A spin-3 Bose gas with collision energies 0, 3, 4, 5: bounds for all particle numbers

N bosons of spin f = 3 share one spatial mode, so each has 7 states. With n_F the number of pairs of total spin F = 0, 2, 4, 6,
H = 3 n₂ + 4 n₄ + 5 n₆.
Bound the ground-state energy E_N for every N, and the energy per pair e = lim 2E_N/N².

Bounds are rounded outwards (lower ones down, upper ones up). Gaps and percentages come from the printed numbers.

The energy per pair is linear in the fractions x_F of pairs with each F, and any condensate bounds it from above. In one Zeeman state the x_F are squared Clebsch–Gordan coefficients, and the energies are about 5 for |3⟩, 4.545 for |2⟩, 4.169 for |1⟩ and 3.671 for |0⟩. The lowest has x = (1/7, 4/21, 18/77, 100/231). Among all superpositions of two Zeeman states, the following have the two lowest interior minima. The state √p |3⟩ + √(1 − p) |−3⟩ has 5 p² + 5 (1 − p)² + (1046/231) p(1 − p), which is 839/231 ≤ 3.633 at p = 1/2. The state √p |1⟩ + √(1 − p) |−1⟩ has (321/77) p² + (321/77) (1 − p)² + (482/77) p(1 − p), which is 281/77 ≤ 3.650 at p = 1/2. A search over all 7 amplitudes finds nothing below the best of these, so e ≤ 3.633, with x ≈ (0.143, 0.298, 0.058, 0.501).

For k = 1, …, 6, the rank-k multipole's square, N + 2 Σ R_k(F) n_F with the 6j symbol R_k(F) = 7{3 3 F; 3 3 k}, isn't negative. So G_k = Σ R_k(F) x_F ≥ −1/(N − 1), which tends to 0. Minimizing over the x_F under such conditions bounds e from below. Start from e ≥ 0 at x₀ = 1, and each time impose the violated one that gains most.
1. G₁ = (−12 x₀ − 9 x₂ − 2 x₄ + 9 x₆)/12 is −1 there. Imposing G₁ ≥ 0 gives e ≥ 2.857, at x₀ = 3/7 and x₆ = 4/7. In its place, G₃ (which was −1.0) would give 2.571 and G₅ (which was −1.0) would give 2.117.
2. G₃ = (−6 x₀ + x₂ + x₄ + x₆)/6 is −1/3 there. Imposing G₃ ≥ 0 gives e ≥ 3.619, at x₀ = 1/7, x₂ = 1/3 and x₆ = 11/21. In its place, G₅ (which was −0.42) would give 3.619.
All 6 now hold. As Σ x_F = 1,
3 x₂ + 4 x₄ + 5 x₆ = 76/21 + (4/3) G₁ + (16/7) G₃ + (2/9) x₄,
so for every N, (76/21) N(N − 1) − (76/21) N ≤ 2E_N ≤ (839/231) N(N − 1).

Unrounded, the best condensate has G₁ = 0, G₂ ≈ 0.42, G₃ = 0, G₄ ≈ 0.045, G₅ = 0, G₆ ≈ 0.27. With its energy rounded up to 3.633, the excess of 0.014 over 3.619 comes from the certificate's terms (multiplier times value in the unrounded state), led by (2/9)·0.0584 for x₄ (93%). The other 7% is rounding.

Any q of the bosons have at least the q-particle ground energy, so that energy per pair also bounds e. It can be taken for the plain H, or after subtracting the best multiples of the G_k.
q | levels | e ≥, plain | e ≥, with G_k | gap | time
2 | 4 | 0.000 | 3.619 | 2.7% | <1 ms
3 | 8 | 2.450 | 3.622 | 2.2% | 70 ms
4 | 18 | 2.450 | 3.624 | 1.8% | 0.2 s
6 | 58 | 2.939 | 3.626 | 1.4% | 0.2 s
8 | 151 | 3.147 | 3.627 | 1.2% | 0.3 s
12 | 676 | 3.333 | 3.629 | 0.78% | 1 s
Gaps are shares of 29/7 − 3.633, the gain over the mean pair energy. So 3.629 ≤ e ≤ 3.633, with the lower bound from the row q = 12, whose own certificate isn't printed. With the energy capped at that upper bound, the linear program proves that the optimal condensate has 0.138 ≤ x₀ and a spin per boson, √(12 G₁), of at most 0.31.

At finite N, the bounds on E_N are:
N | ≥ (same certificate) | ≥ (linear program at this N) | ≤ (diagonalization) | ≤ (condensate)
8 | 86.8 | 86.8 | 88.2 | 101.7
9 | 114.0 | 114.0 | 117.4 | 130.8
12 | 217.1 | 217.1 | 220.1 | 239.8
16 | 405.3 | 405.3 | 410.2 | 435.9
24 | 955.4 | 955.4 | 965.0 | 1002.5